Bosons at fillings 1/2, 3 and 10 of the lowest Landau level, with dipolar repulsion and a contact force

Spinless bosons on the infinite plane are confined to the lowest Landau level, with ν particles per flux quantum. Lengths are in magnetic lengths. Parallel dipoles stand side by side in a frozen Gaussian transverse state with oscillator length 0.1. The net contact term is tuned to zero, and the rest falls as 1/r³. The pair potential is v(r) = 2 (4/√π) ∫₀^∞ s² exp(−s²r²) ds/(1 + 0.02s²)^(3/2). A contact force adds the pseudopotential V₀ = 1. We bound ε, the least interaction energy per particle less the uniform mean field, in this projected model.

Bounds are rounded outwards: lower ones and their terms down, and upper ones (the trial states' energies) up. Gaps and percentages come from the printed numbers.

The guiding centres Rⱼ have a structure factor s = ⟨|Σⱼ exp(ik·Rⱼ)|²⟩/N ≥ 0, averaged over angles and without the mean density's peak. Write x = k² and [f] = ∫s f exp(−x/2) dx. A particle has on average aₘ = 2ν − 2(−1)ᵐ + [Lₘ] ≥ 0 partners of relative angular momentum m, with Laguerre's Lₘ(x). The statistics make aₘ = 0 for odd m. With U = 1 + v̂/(4π), ε = ε₀ + [U]/2, where ε₀ = −½∫U exp(−x/2) dx = −7.869, rounded down. Since s ≥ 0, any W ≤ U has [W] ≤ [U]. A certificate is a W whose moment the constraints bound from below. Interval arithmetic proves each inequality for all x > 0.

ν = 1/2.
W = 7.8L₀ + 0.2L₁ = 8 − 0.2x ≤ U

x | 0.5 | 1 | 2 | 4 | 7 | 10 | 15
U | 8.310 | 8.054 | 7.711 | 7.262 | 6.811 | 6.479 | 6.063
W | 7.900 | 7.800 | 7.600 | 7.200 | 6.600 | 6.000 | 5.000

So [W] = 15.2 − 16ν + 7.8a₀, and ε ≥ −7.869 + 3.600 = −4.269.

ν = 3.
W = −1.23L₁ + 0.17L₃ = −1.06 + 0.72x + 0.51x²/2 − 0.17x³/6 ≤ U

x | 0.5 | 1 | 2 | 4 | 7.4 | 10 | 15
U | 8.310 | 8.054 | 7.711 | 7.262 | 6.761 | 6.479 | 6.063
W | −0.640 | −0.113 | 1.173 | 4.087 | 6.750 | 3.307 | −28.51

So [W] = 2.12 + 2.12ν, and ε ≥ −7.869 + 4.240 = −3.629.

ν = 10. Use the same certificate.

So [W] = 2.12 + 2.12ν, and ε ≥ −7.869 + 11.660 = 3.791.

From above, a condensate with one vortex in each cell of area 2π has ε = νΣU(G²) exp(−G²/2), over nonzero reciprocal vectors. The triangular lattice's first shells, of six each, have G² = 4π/√3 times 1, 3 and 4, where U = 6.779, 5.645 and 5.304. The table sums all shells, unrounded. Laughlin's 1/p state has aₘ = 0 for m < p, so its energy is at most the largest that the constraints then allow.

State | ν = 1/2 | ν = 3 | ν = 10
triangular vortex lattice | 0.55 | 3.25 | 10.82
square vortex lattice | 0.63 | 3.73 | 12.41
Laughlin fluid | −3.69 (1/2) | – | –
domains of Laughlin's 1/2 and a vortex lattice | – | 5.28 (lattice at ν = 13/4) | –

Optimized lower bounds follow, first from the pair constraints up to a given m, and last with one group of them left out.

Constraints | ν = 1/2 | ν = 3 | ν = 10 | Time
s ≥ 0 alone | −7.87 | −7.87 | −7.87 | –
m ≤ 1 | −4.24 | −7.87 | −7.87 | 0.03 s
m ≤ 3 | −4.24 | −3.63 | 3.80 | 0.03 s
m ≤ 5 | −4.23 | −3.35 | 4.19 | 0.04 s
m ≤ 7 | −4.23 | −3.35 | 4.19 | 0.05 s
m ≤ 11 | −4.23 | −3.29 | 4.27 | 0.08 s
m ≤ 15 | −4.23 | −3.29 | 4.27 | 0.09 s
m ≤ 19 | −4.23 | −3.29 | 4.27 | 0.1 s
m ≤ 19 without the statistics' zeros | −4.24 | −7.87 | −7.87 | –
m ≤ 19 without aₘ ≥ 0 | −6.25 | −3.55 | 4.03 | –

With gaps relative to |ε₀|:
At ν = 1/2, −4.23 ≤ ε ≤ −3.69 (6.9%).
At ν = 3, −3.29 ≤ ε ≤ 3.25 (83%).
At ν = 10, 4.27 ≤ ε ≤ 10.82 (83%).

The first amplitudes at the relaxations' optima are uncertified, and 0 means under 0.0005.

m | 0 | 2 | 4 | 6
pseudopotential Vₘ | 8.17 | 0.109 | 0.0345 | 0.0181
ν = 1/2: aₘ with pair constraints | 0 | 1.58 | 5.18 | 0
ν = 3: aₘ with pair constraints | 5.35 | 19.71 | 0 | 20.59
in the best trial state | 6.96 | 18.39 | 0 | 25.71
ν = 10: aₘ with pair constraints | 21.58 | 62.65 | 0 | 80.25
in the best trial state | 23.19 | 61.31 | 0 | 85.71